The scattering length of the finite-range potential r²(1 − r⁴) in the s wave, bounded by its Born series

In the continuum in three dimensions, H = −∇² + g v(r) (ħ = 1, mass ½), with v(r) = r²(1 − r⁴) for r < 1 and v = 0 beyond. At zero energy and ℓ = 0 the radial function R approaches 1 − a/r. How tightly do N Born terms confine a at g = 250 and g = −8.4, and what changes with ℓ = 1?

Bounds are rounded outwards (lower ones down, upper ones up), as is the limit on the eigenvalues x, but coefficients in formulas go to the nearest. Percentages, except shares of μ, come from the printed numbers.

Expand R = Σ(−g)ⁿfₙ from the free solution f₀ = 1. Later orders are bounded and solve −fₙ₊₁″ − 2fₙ₊₁′/r = v fₙ with fₙ₊₁′(1) = −fₙ₊₁(1). Then a = m₀g − m₁g² + m₂g³ − …, with mₙ = fₙ₊₁(1).

v f₀ = r² − r⁶
f₁ = 1/8 − r⁴/20 + r⁸/72
m₀ = 4/45 ≈ 0.08888889
v f₁ = r²/8 − 7r⁶/40 + 23r¹⁰/360 − r¹⁴/72
f₂ = 239/17280 − r⁴/160 + 7r⁸/2880 − 23r¹²/56160 + r¹⁶/19584
m₁ = 32/3315 ≈ 0.009653092
m₂ = 1984/1879605, m₃ ≈ 0.0001154693, m₄ ≈ 0.00001263194, m₅ ≈ 1.381894×10⁻⁶, m₆ ≈ 1.511748×10⁻⁷

These are moments of a positive measure μ on the eigenvalues x of the Birman–Schwinger kernel K = √v (−∇²)⁻¹ √v, and a = ∫ g dμ/(1 + gx). Here Tr K = 1/8 = 0.125 and Tr K² = 13/1080 ≈ 0.012037, which exceeds each x², so 0 < x < 1/9.1. For g > −9.1, Jensen's inequality for dμ shows that (4g/45)/(1 + 24g/221) is below a for repulsion and above it for attraction. For x dμ it gives a ≤ 4g/45 − (32g²/3315)/(1 + 62g/567). For (1 − 9.1x)dμ, whose mean is (m₁ − 9.1m₂)/(m₀ − 9.1m₁) = 16/351, it gives a ≥ (12g/6715)/(1 + 16g/351) + (5264g/60435)/(1 + 10g/91). With m₀m₂ − m₁² = 12032/18692671725, m₀m₃ − m₁m₂ ≈ 7.4703×10⁻⁸ and m₁m₃ − m₂² ≈ 4.6896×10⁻¹⁰, the two-point Gauss rule sharpens the first formula to (4g/45 + 0.000663023g²)/(1 + 0.116056g + 0.000728563g²). Decimals are shown rounded, while these formulas, the Born sums and the bounds use unrounded ones. The tables use such rules for N moments, fixing nodes at the ends of the range as needed (Radau, Lobatto), and gaps are relative to a as found by direct integration.

At g = 250 the series diverges, its radius being below m₀/m₁ ≈ 9.208:
N | Born sum | lower | upper | gap
1 | 22.22 | 0.780 | 22.3 | 2540%
2 | −581.1 | 0.789 | 1.033 | 29%
3 | 15910 | 0.800 | 0.932 | 16%
4 | −435100 | 0.8426 | 0.923 | 9.5%
5 | 1.190×10⁷ | 0.8428 | 0.8485 | 0.67%
6 | −3.255×10⁸ | 0.84653 | 0.8484 | 0.22%
7 | 8.902×10⁹ | 0.84653 | 0.846678 | 0.017%
Direct integration (uncertified) gives 0.846652, so the upper bound has 95% of the slack at N = 4. The hard sphere's a ≤ 1 beats the upper bound up to N = 2.

At g = −8.4 the sector has no bound state, since 8.4 < 9.1:
N | Born sum | lower | upper | gap
1 | −0.7467 | −9.71 | −0.74 | 98%
2 | −1.428 | −9.61 | −8.50 | 12%
3 | −2.053 | −9.54 | −9.105 | 4.8%
4 | −2.628 | −9.35 | −9.14467 | 2.2%
5 | −3.157 | −9.1481 | −9.1449381 | 0.035%
6 | −3.642 | −9.144998 | −9.144942809 | 0.00060%
Direct integration (uncertified) gives −9.144942830, so the four-term sum misses by 71% and the Gauss rule by 0.0030%.

With ℓ = 1, R approaches r − a/r², R/r = Σ(−g)ⁿfₙ, f₀ = 1 and −fₙ₊₁″ − 4fₙ₊₁′/r = v fₙ with fₙ₊₁′(1) = −3fₙ₊₁(1):
v f₀ = r² − r⁶
f₁ = 1/24 − r⁴/28 + r⁸/88
m₀ = 4/231 ≈ 0.01731602
v f₁ = r²/24 − 13r⁶/168 + 29r¹⁰/616 − r¹⁴/88
f₂ = 13/9856 − r⁴/672 + 13r⁸/14784 − 29r¹²/110880 + r¹⁶/26752
m₁ = 32/65835 ≈ 0.0004860636
v f₂ = 13r²/9856 − 83r⁶/29568 + 5r¹⁰/2112 − 23r¹⁴/20160 + 229r¹⁸/766080 − r²²/26752
f₃ = 3623/91929600 − 13r⁴/275968 + 83r⁸/2601984 − r¹²/76032 + 23r¹⁶/6128640 − 229r²⁰/352396800 + r²⁴/17335296
m₂ = 14912/1049344065 ≈ 0.00001421078
m₃ ≈ 4.179706×10⁻⁷
Now Tr K = 1/24 ≈ 0.041667, so 0 < x < 1/24. For g > −24, (88412g/6009985)/(1 + 12680g/494109) + 0.00260517g/(1 + g/24) ≤ a ≤ 4g/231 − (32g²/65835)/(1 + 466g/15939). At g = 250 that is 0.552 ≤ a ≤ 0.673, around the integrated 0.6085, a gap of 20% instead of 16%. The Gauss rule (4g/231 + 0.0000964859g²)/(1 + 8288g/246357 + 0.000123671g²) gives a ≥ 0.6043. Numerically, the largest x is 1/33.96 instead of 1/9.141, and its share of μ 94% instead of 99%.